Ground-state bootstrap of three planar rotors with antiferromagnetic coupling

The angles φⱼ have period 2π, and nⱼ = −i ∂/∂φⱼ has no cut-off. H = 0.5n₁² + n₂² + n₃² + V, with
  V = 2 cos 2φ₁ + 0.5 cos(φ₁ − φ₃) + 2 cos 2φ₂ + 0.5 cos(φ₂ − φ₃) + 2 cos 2φ₃.
Bound the ground energy E₀ on both sides.

Bounds are rounded outwards (lower ones down, upper ones up). Gaps and growth factors come from the printed numbers.

The ground state is invariant under (φ₁, φ₂, φ₃) → (−φ₁, −φ₂, −φ₃) and (φ₁, φ₂, φ₃) → (φ₁ + π, φ₂ + π, φ₃ + π). For an angle θ, write i[H, θ] = 2κm with [θ, m] = i, and V′ = i[m, V]. The stationarity of m sin tθ is the recursion 2κt⟨m cos tθ m⟩ = ⟨V′ sin tθ⟩ − ½κt³⟨cos tθ⟩. For instance, at t = 1:
  θ = 2φ₁: κ = 2, m = 0.5n₁, V′ = −2 sin 2φ₁ − 0.25 sin(φ₁ − φ₃)
    ⟨m cos θ m⟩ = (−8 − 8⟨cos 2φ₁⟩ − ⟨cos(φ₁ + φ₃)⟩ + 8⟨cos 4φ₁⟩ + ⟨cos(3φ₁ − φ₃)⟩)/32
  θ = φ₁ − φ₃: κ = 1.5, m = (n₁ − 2n₃)/3, V′ = (−8 sin 2φ₁ − 3 sin(φ₁ − φ₃) − 2 sin(φ₂ − φ₃) + 16 sin 2φ₃)/6
    ⟨m cos θ m⟩ = (−3 − 24⟨cos(φ₁ + φ₃)⟩ − 9⟨cos(φ₁ − φ₃)⟩ − 2⟨cos(φ₁ − φ₂)⟩ + 8⟨cos(3φ₁ − φ₃)⟩ + 3⟨cos(2φ₁ − 2φ₃)⟩ + 2⟨cos(φ₁ + φ₂ − 2φ₃)⟩ + 16⟨cos(φ₁ − 3φ₃)⟩)/36
  θ = 2φ₂: κ = 4, m = 0.5n₂, V′ = −2 sin 2φ₂ − 0.25 sin(φ₂ − φ₃)
    ⟨m cos θ m⟩ = (−8 − 16⟨cos 2φ₂⟩ − ⟨cos(φ₂ + φ₃)⟩ + 8⟨cos 4φ₂⟩ + ⟨cos(3φ₂ − φ₃)⟩)/64

For a real periodic F, H is the local energy ε = (H exp F)/exp F plus a positive form in the operators ∂ⱼ − ∂ⱼF. Take
  F = −0.6 cos 2φ₁ − 0.09 cos(φ₁ − φ₃) − 0.36 cos 2φ₂ − 0.08 cos(φ₂ − φ₃) − 0.36 cos 2φ₃
  ∂₁F = 1.2 sin 2φ₁ + 0.09 sin(φ₁ − φ₃)
  ∂₂F = 0.72 sin 2φ₂ + 0.08 sin(φ₂ − φ₃)
  ∂₃F = −0.09 sin(φ₁ − φ₃) − 0.08 sin(φ₂ − φ₃) + 0.72 sin 2φ₃
  ε = −0.890875 + 0.8 cos 2φ₁ − 0.1188 cos(φ₁ + φ₃) + 0.365 cos(φ₁ − φ₃) − 0.0072 cos(φ₁ − φ₂) + 0.56 cos 2φ₂ − 0.1152 cos(φ₂ + φ₃) + 0.34 cos(φ₂ − φ₃) + 0.56 cos 2φ₃ + 0.36 cos 4φ₁ + 0.054 cos(3φ₁ − φ₃) + 0.006075 cos(2φ₁ − 2φ₃) + 0.0072 cos(φ₁ + φ₂ − 2φ₃) + 0.0648 cos(φ₁ − 3φ₃) + 0.2592 cos 4φ₂ + 0.0576 cos(3φ₂ − φ₃) + 0.0064 cos(2φ₂ − 2φ₃) + 0.0576 cos(φ₂ − 3φ₃) + 0.2592 cos 4φ₃
A sum of squares proves ε ≥ −3.03, so E₀ ≥ −3.03.

At level L, an operator O combines products of up to L of V's exponentials, and of up to L − 1 with one nⱼ. Every state has ⟨O†O⟩ ≥ 0, and the ground state is stationary and has ⟨O†[H, O]⟩ ≥ 0 too. The least and greatest ⟨H⟩ that they allow bound E₀, by exactly checked semidefinite duals. The gap is from the lower bound to the best trial energy, relative to the energy gained from V, −E₀ ≈ 2.10.

L | operators | lower, from ⟨O†O⟩ alone | lower | upper | gap | seconds
1 | 14 | −2.85 | −2.58 | none | 0.23 | 0.1
2 | 86 | −2.157 | −2.124 | −0.02 | 0.011 | 31

Trial states give E₀ ≤ −2.087 (a product state) and E₀ ≤ −2.100 (all |nⱼ| ≤ 9). With constraints left out at level 2:

restriction | lower | distance from the best trial energy grows by
⟨O†[H, O]⟩ ≥ 0 only at level 1, stationarity kept | −2.148 | ×2.0
no new operator uses 2φ₁ | −2.168 | ×2.8
no new operator uses φ₁ − φ₃ | −2.162 | ×2.6

The constraints bound other means too. The last two columns are uncertified.

mean of | certified at level 2, with ⟨H⟩ ≤ the trial energy | an optimum of ⟨O†O⟩ ≥ 0 at level 1 | product state
cos(φ₁ − φ₃) | [−0.77, −0.62] | −0.62 | −0.74
cos(φ₂ − φ₃) | [−0.71, −0.50] | −0.56 | −0.63
cos 2φ₁ | [−0.667, −0.613] | −0.67 | −0.65
cos 2φ₂ | [−0.526, −0.438] | −0.55 | −0.48

The harmonic approximation min V + ½Σω, with min V ≈ −7 and ω ≈ 2.91, 4.05, 4.32, gives −1.36, which is provably too high.